Barta's bound for the XY model on a triangulated polyhedron with 14 vertices

For 14 spins 1/2, H = Σ (−SᵢˣSⱼˣ − SᵢʸSⱼʸ) over 36 bonds: the path 1–2–…–14, 1–3, 1–4, 1–5, 2–5, 2–6, 2–7, 3–7, 3–8, 4–8, 4–9, 5–9, 6–9, 6–10, 6–14, 7–12, 7–14, 8–11, 8–12, 9–11, 10–13, 10–14, 11–13, 12–14. Bound the lowest energy E with total Sᶻ = 0, and the step from E to the lowest energy with Sᶻ = 1.

Bounds are rounded outwards (lower ones down, upper ones up) unless marked “about”, and the stars' minima are rounded down. Errors and the step's range come from the printed bounds.

Every exchange element is −1/2, though the graph has odd loops, so E ≥ min Hψ/ψ for any ψ > 0 on the 3432 configurations with 7 spins down. If a counts antiparallel bonds, ψ = 1 has Hψ/ψ = −0.5a. As a is at most 24 and averages 36×2×7×7/(14×13) = 252/13, −12 ≤ E ≤ −9.692.

Take ψ = tᵃ with t = 1.1. Exchanging an antiparallel bond's spins adds −½t^(the change in a) to the diagonal energy. The worst configuration at each a:
a | configurations | down spins of the worst | Hψ/ψ
24 | 56 | {2,3,4,6,10,11,12} | −½(2 + 12t⁻¹ + 4t⁻² + 6t⁻³) ≥ −10.362
23 | 240 | {1,4,6,7,8,10,12} | −½(3t + 3 + 9t⁻¹ + 4t⁻² + 3t⁻³ + t⁻⁴) ≥ −10.363
22 | 480 | {1,6…10,12} | −½(10t + 4t⁻¹ + 4t⁻² + 4t⁻³) ≥ −10.474
21 | 544 | {1,3,6,7,9,10,11} | −½(t³ + 2t² + 6t + 2 + 6t⁻¹ + 2t⁻² + 2t⁻³) ≥ −10.481
20 | 428 | {1,6…11} | −½(4t³ + 2t² + 6t + 4t⁻¹ + 4t⁻³) ≥ −10.493
19 | 464 | {1,2,6,8,9,10,11} | −½(2t⁴ + 4t³ + t² + 3t + 2 + 5t⁻¹ + t⁻² + t⁻³) ≥ −10.443
18 | 496 | {2,3,6,7,8,10,11} | −½(2t⁴ + 6t³ + 4t + 4 + 2t⁻¹) ≥ −10.567
17 | 288 | {2,3,6…10} | −½(t⁵ + 7t³ + 2t² + 5t + 2) ≥ −10.424
16 | 168 | {2,5,6,7,9,10,11} | −½(2t⁵ + 3t⁴ + 3t³ + 2t² + 4t + 1 + t⁻¹) ≥ −10.168
15 | 128 | {2,4,5,6,9,10,11} | −½(2t⁶ + t⁵ + 2t⁴ + 3t³ + 2t² + 3t + 2t⁻¹) ≥ −9.807
14 | 88 | {1,2,5,6,9,10,11} | −½(2t⁶ + 2t⁵ + 4t⁴ + 4t³ + 2t) ≥ −10.073
13 | 32 | {1,2,3,4,6,7,8} | −½(3t⁵ + 3t³ + 2t² + 2t + 2 + t⁻³) ≥ −8.098
12 | 12 | {1,2,4,5,6,9,10} | −½(2t⁶ + 4t⁵ + 2t³ + 4t²) ≥ −8.744
10 | 8 | {1…7} | −½(4t⁵ + 4t³ + 2t²) ≥ −7.094
So E ≥ −10.567. Raising t worsens the row a = 18, and lowering it a = 22. Numerically, those values of a hold 8.6% and 22% of the true state's weight.

For comparison, a star of d bonds with Sᶻ = m has its lowest level at −Δ/4 − ½√((d+1)²/4 + (Δ² − 1)m²) if |m| ≤ (d − 1)/2, where Δ = 0 is the zz coupling. Its polarized states, at Δd/4, lie higher. H is half the sum of the stars of 4, 5 and 6 bonds around every site, with the minima −½√(2.5² − 1×0.5²), −6/4 and −½√(3.5² − 1×0.5²), so E ≥ ½(−2×1.225 − 8×1.5 − 4×1.733) = −10.691.

The eigenvector certifies −10.06807 ≤ E ≤ −10.06806. Barta's and Rayleigh's bounds, each optimized, with parameters counted after symmetry and errors relative to that upper end:
  tᵃ (1 parameter): −10.491 (4.2%) and −10.032 (0.36%)
  a factor per bond (4 parameters): −10.447 (3.8%) and −10.043 (0.25%)
  + pairs at distance 2 (9 parameters): −10.169 (1.0%) and −10.06764 (0.0042%)
  + all pairs (10 parameters): −10.166 (0.97%) and −10.06772 (0.0034%)
Rayleigh's best t is about 1.123, and at its unrounded value Barta's bound is about −11.0.

With 6 spins down, such functions give [−9.978, −9.85856]. So by them alone the step lies between −9.978 + 10.06772 = 0.08972 and −9.85856 + 10.166 = 0.30744. That sector's eigenvector certifies [−9.85899, −9.85898], and the two eigenvectors narrow the difference to [0.20907, 0.20909].